Bose–Hubbard model on the sodalite net at filling 2/3

Each site of the infinite sodalite net (the corners and edges of space-filling truncated octahedra) holds any number of bosons, n = b†b. A site has 4 neighbours.
H = −Σ_⟨ij⟩ K_ij + Σ u_i, with K_ij = b_i†b_j + h.c. and u = 8n(n − 1).
Bound e, the lowest energy per site at mean density ⟨n⟩ = 2/3.

Bounds and percentage ranges are rounded outwards (lower ends down, upper ends up). Gaps and other percentages come from the printed numbers.

Anderson's bound writes H as a sum of overlapping cluster Hamiltonians h, each at least its lowest level. A chemical potential handles the density: replacing u by v = u − 0.69n shifts e by −0.46. Each h conserves N = Σ n, so small N can be diagonalized (levels at or near the minimum are rounded down, to certified floors). For the tail of large N, h is bounded by a sum of one-site floors, since ±K_ij ≤ n_i + n_j.
A bond has h = −K₁₂ + ¼(v₁ + v₂). On |1, 1⟩, |2, 0⟩ (symmetrized) it is [−0.345, −2; −2, 3.655]. For N = 0…2 the lowest levels are 0, −1.1726, −1.1735. For whole n the floor is 2n² − 3.1725n ≥ 3n − 4.345 on each end, so h ≥ 3N − 8.69, which is at least 0.31 from N = 3 on. So e ≥ 0.46 + 2 × (−1.1735) ≥ −1.887.

For the star of bonds around a site, let h be 0.53u − 0.2n at the centre, plus the mean of 0.47u − 0.17n − 2K over its 4 neighbours. For N = 0…6 the lowest levels are 0, −1.124, −1.592, −1.8188, −1.8186, −1.478, −0.282. For whole n the floor is 4.24n² − 6.44n ≥ 1.3n − 3.5 on the centre and 0.94n² − 1.4825n ≥ 1.3n − 1.8425 on each of 4 tips, so h ≥ 1.3N − 10.87, which is at least −1.77 from N = 7 on. The stars add up to H with u replaced by u − 0.37n, so e ≥ 37/150 − 1.8188 ≥ −1.573.

Trial states bound e from above. The best Gutzwiller product of one-site states that was found has probabilities P(0), P(1), … ≈ 0.361, 0.612, 0.027, <0.001, … with |⟨b⟩| = 0.66. From its unrounded amplitudes, on-site energy 0.439 and hopping −1.717 give e ≤ −1.278. Products of clusters of 2 sites, holding 1/4 of the bonds, give −1.302. Those of 4 sites, holding 1/2 of the bonds, give −1.329.

In the table, a cluster's bonds first have equal weights within a class, each with its share of its ends. Then each u, n and bond gets its own weight. The chemical potential is optimized for every entry. Sectors up to the listed N are certified one by one, on symmetric states, which hold the lowest level by Perron–Frobenius. A double star is a bond and every bond that touches it. 'With all neighbours' adds every adjacent site, and all bonds among them. Gaps from the reweighted bounds to −1.329 are relative to T = 1.75, the size of the hopping energy in the cluster product.
clusters | sites | N ≤ | states in the largest sector | e ≥ (equal) | e ≥ (reweighted) | gap | seconds
bonds | 2 | 24 | 13 | −1.886 | −1.886 | 32% | 0.04
4-rings | 4 | 7 | 20 | −1.644 | −1.644 | 18% | 0.02
stars | 5 | 8 | 53 | −1.574 | −1.572 | 14% | 0.06
double stars | 8 | 12 | 2130 | −1.532 | −1.508 | 10% | 0.4
bonds with all neighbours | 8 | 12 | 9358 | −1.525 | −1.505 | 10% | 1

Once averaged over the lattice's symmetries, a state has the same ⟨n⟩, ⟨u⟩ and ⟨K⟩ throughout each class, and reweighting exploits that. The optimum of the equally weighted bonds with all neighbours has these uncertified averages:
part | averages | its best share of the class's u or K
α: 2 sites of degree 4 | ⟨n⟩ = 0.67, ⟨u⟩ = 0.407 | 0.63
β: 4 sites of degree 1 | ⟨n⟩ = 0.67, ⟨u⟩ = 0.357 | 0.20
γ: 2 sites of degree 2 | ⟨n⟩ = 0.67, ⟨u⟩ = 0.389 | 0.17
1 bond α–α | ⟨K⟩ = 0.86 | 0.26
4 bonds α–β | ⟨K⟩ = 0.98 | 0.45
2 bonds α–γ | ⟨K⟩ = 0.93 | 0.25
1 bond γ–γ | ⟨K⟩ = 1.01 | 0.04
After reweighting, ⟨u⟩ = 0.392 on sites and ⟨K⟩ = 0.95 on bonds. Leaving the weights of n, of u or of the bonds unoptimized gives −1.506, −1.515 or −1.525. With all weights free, also making equivalent sites agree on every P(n) up to n = 4 adds nothing visible. At the reweighted optimum (−1.505) the 8-site cluster has N = 5 and 6 with weights 0.67 and 0.33, and P(n) ≈ 0.358, 0.618, 0.024, <0.001, … on a site of degree 4, against 0.359, 0.615, 0.026, <0.001, … in the cluster product. Thus −1.505 ≤ e ≤ −1.329, and the Gutzwiller bound is too high by 2.9% to 13% of T.

With the hopping scaled by s, using reweighted bonds with all neighbours:
s | e ≥ | Gutzwiller e ≤ | its largest |⟨b⟩|
1/4 | −0.293 | −0.242 | 0.51
1/2 | −0.646 | −0.531 | 0.56
3/4 | −1.052 | −0.876 | 0.61
5/4 | −1.998 | −1.731 | 0.69
3/2 | −2.522 | −2.226 | 0.72
2 | −3.640 | −3.300 | 0.75
As e is concave in s, the true hopping energy at s = 1 is at least (−3.64 + 1.329)/1 = −2.311 and at most (−1.329 + 0.293)/0.75 < −1.381.